Positive kernels for the spin-1 chain with XX couplings (1/3)^(r − 1) and a transverse field

Each site n ∈ ℤ has a spin Sₙ of length 1 (ħ = 1), and

H = Σₙ Σᵣ J(r) (SˣₙSˣₙ₊ᵣ + SʸₙSʸₙ₊ᵣ) + Σₙ [−Sᶻₙ],

with J(r) = (1/3)^(r − 1) for every r ≥ 1. Bound the ground-state energy per site, e, with no cut-off on the range.

Bounds are rounded outwards (lower ones down, upper ones up), and each term of a lower bound is rounded down. Gaps and percentages come from the printed numbers.

For a block of ℓ adjacent spins with total spin T, let Q(ℓ) = (Tˣ)² + (Tʸ)² ≥ 0. Summed over positions, it holds each pair at distance r < ℓ with weight 2(ℓ − r), and each [(Sˣₙ)² + (Sʸₙ)²] with weight ℓ. Since J = 1, 1/3, 1/9, 1/27, 1/81, 1/243, … is convex, the numbers a(ℓ) = [J(ℓ − 1) − 2J(ℓ) + J(ℓ + 1)]/2 are positive: a(4) = 2/81, a(5) = 2/243, a(6) = 2/729, a(7) = 2/2187, …. Per site, the sum of a(ℓ)Q(ℓ) over ℓ ≥ 4 is ½G(0) [(Sˣₙ)² + (Sʸₙ)²] + Σᵣ G(r) [SˣₙSˣₙ₊ᵣ + SʸₙSʸₙ₊ᵣ], where G equals J for r ≥ 3 and continues inwards along a straight line, G(2) = 5/27, G(1) = 7/27 and G(0) = 1/3. G is called a positive kernel because this operator is nonnegative.

Taking that operator out of H leaves J − G = 20/27 at r = 1 and 4/27 at r = 2, the short-range terms, and the self-energy −(1/6) [(Sˣₙ)² + (Sʸₙ)²]. This is the sum of the translates of

K = (10/27) (Sˣ₁Sˣ₂ + Sʸ₁Sʸ₂ + Sˣ₂Sˣ₃ + Sʸ₂Sʸ₃) + (4/27) (Sˣ₁Sˣ₃ + Sʸ₁Sʸ₃) − (1/3) (Sᶻ₁ + Sᶻ₂ + Sᶻ₃) − (1/18) [(Sˣ₁)² + (Sʸ₁)² + (Sˣ₂)² + (Sʸ₂)² + (Sˣ₃)² + (Sʸ₃)²],

and so at least K's lowest level per site. The lowest sectors of K begin at −1.008 for total Sᶻ = 0 (7 states), −1.282 for 1 (6), −(22 + 2√51)/27 ≈ −1.34381 for 2 (3) and −7/6 for 3 (1). So e ≥ −1.3439.

A matrix-product state of bond dimension 24, with blocks of over 49 spins bounded piecewise by Cauchy–Schwarz, gives e ≤ −1.144. It has ⟨Q(4)⟩ = 2.45, ⟨Q(5)⟩ = 3.44, ⟨Q(6)⟩ = 3.59, ⟨Q(7)⟩ = 4.52 and ⟨Q(12)⟩ = 6.94. Its Σ a(ℓ)⟨Q(ℓ)⟩ over 4 ≤ ℓ ≤ 49 is 0.105, which is 53% of the gap from −1.144 down to −1.3439.

Using only blocks with ℓ ≥ 6 gives G(0), …, G(4) ≈ 0.053498, 0.0453, 0.0370, 0.0288, 0.02058, so J − G ≈ 0.9547, 0.2963, 0.0823, 0.0165. Sharing each remaining term unevenly among its copies on five spins gives

K = 0.11 (Sˣ₁Sˣ₂ + Sʸ₁Sʸ₂) + 0.36735 (Sˣ₂Sˣ₃ + Sʸ₂Sʸ₃) + 0.36735 (Sˣ₃Sˣ₄ + Sʸ₃Sʸ₄) + 0.11 (Sˣ₄Sˣ₅ + Sʸ₄Sʸ₅) + 0.06 (Sˣ₁Sˣ₃ + Sʸ₁Sʸ₃) + 0.1763 (Sˣ₂Sˣ₄ + Sʸ₂Sʸ₄) + 0.06 (Sˣ₃Sˣ₅ + Sʸ₃Sʸ₅) + 0.04115 (Sˣ₁Sˣ₄ + Sʸ₁Sʸ₄) + 0.04115 (Sˣ₂Sˣ₅ + Sʸ₂Sʸ₅) + 0.0165 (Sˣ₁Sˣ₅ + Sʸ₁Sʸ₅) − 0.03 Sᶻ₁ − 0.22 Sᶻ₂ − 0.5 Sᶻ₃ − 0.22 Sᶻ₄ − 0.03 Sᶻ₅ + 0.01 [(Sˣ₁)² + (Sʸ₁)²] + 0.02 [(Sˣ₂)² + (Sʸ₂)²] − 0.0867 [(Sˣ₃)² + (Sʸ₃)²] + 0.02 [(Sˣ₄)² + (Sʸ₄)²] + 0.01 [(Sˣ₅)² + (Sʸ₅)²].

The lowest sectors of K begin at −1.154 for total Sᶻ = 1, −1.17307 for 2, −1.17403 for 3 and −1.146 for 4. So e ≥ −1.1741 − 0.0003 (rounding of the couplings) = −1.1744.

Below, couplings that fit in a cluster are bounded by minimizing over density matrices with equal left and right marginals. The longer ones are each set to their least value, about −1.414 J(r), or absorbed in a kernel that equals J at those distances. It is the straight line, or an optimized one that may hold any squares of weighted sums of 25 adjacent spins. A gap is the distance to −1.144 as a fraction of |e| ≈ 1.144.

spins | ΣJ beyond the cluster | bond by bond | gap | straight line | gap | optimized | gap | its time
3 | 0.17 | −1.375 | 20% | −1.284 | 12% | −1.244 | 8.7% | 0.1 s
4 | 0.056 | −1.272 | 11% | −1.211 | 5.9% | −1.196 | 4.5% | 0.2 s
5 | 0.019 | −1.176 | 2.8% | −1.173 | 2.5% | −1.164 | 1.7% | 0.3 s

Altogether −1.164 ≤ e ≤ −1.144. The lower bound comes from the table's optimized entry for five spins, by a separate certificate that is not printed. On five spins the optimized kernel leaves a gap of 0.020, 1.6 times smaller than the 0.032 from bounding far bonds one by one. The kernels there, and the uncertified means of SˣₙSˣₙ₊ᵣ + SʸₙSʸₙ₊ᵣ, are:

r | J | straight-line G | optimized G | mean with the optimized G | in the trial state
0 | – | 0.053 | 0.025 | – | –
1 | 1.0 | 0.045 | 0.010 | −0.740 | −0.757
2 | 0.33 | 0.037 | 0.004 | 0.622 | 0.599
3 | 0.11 | 0.029 | 0.003 | −0.607 | −0.507
4 | 0.037 | 0.021 | 0.006 | 0.667 | 0.456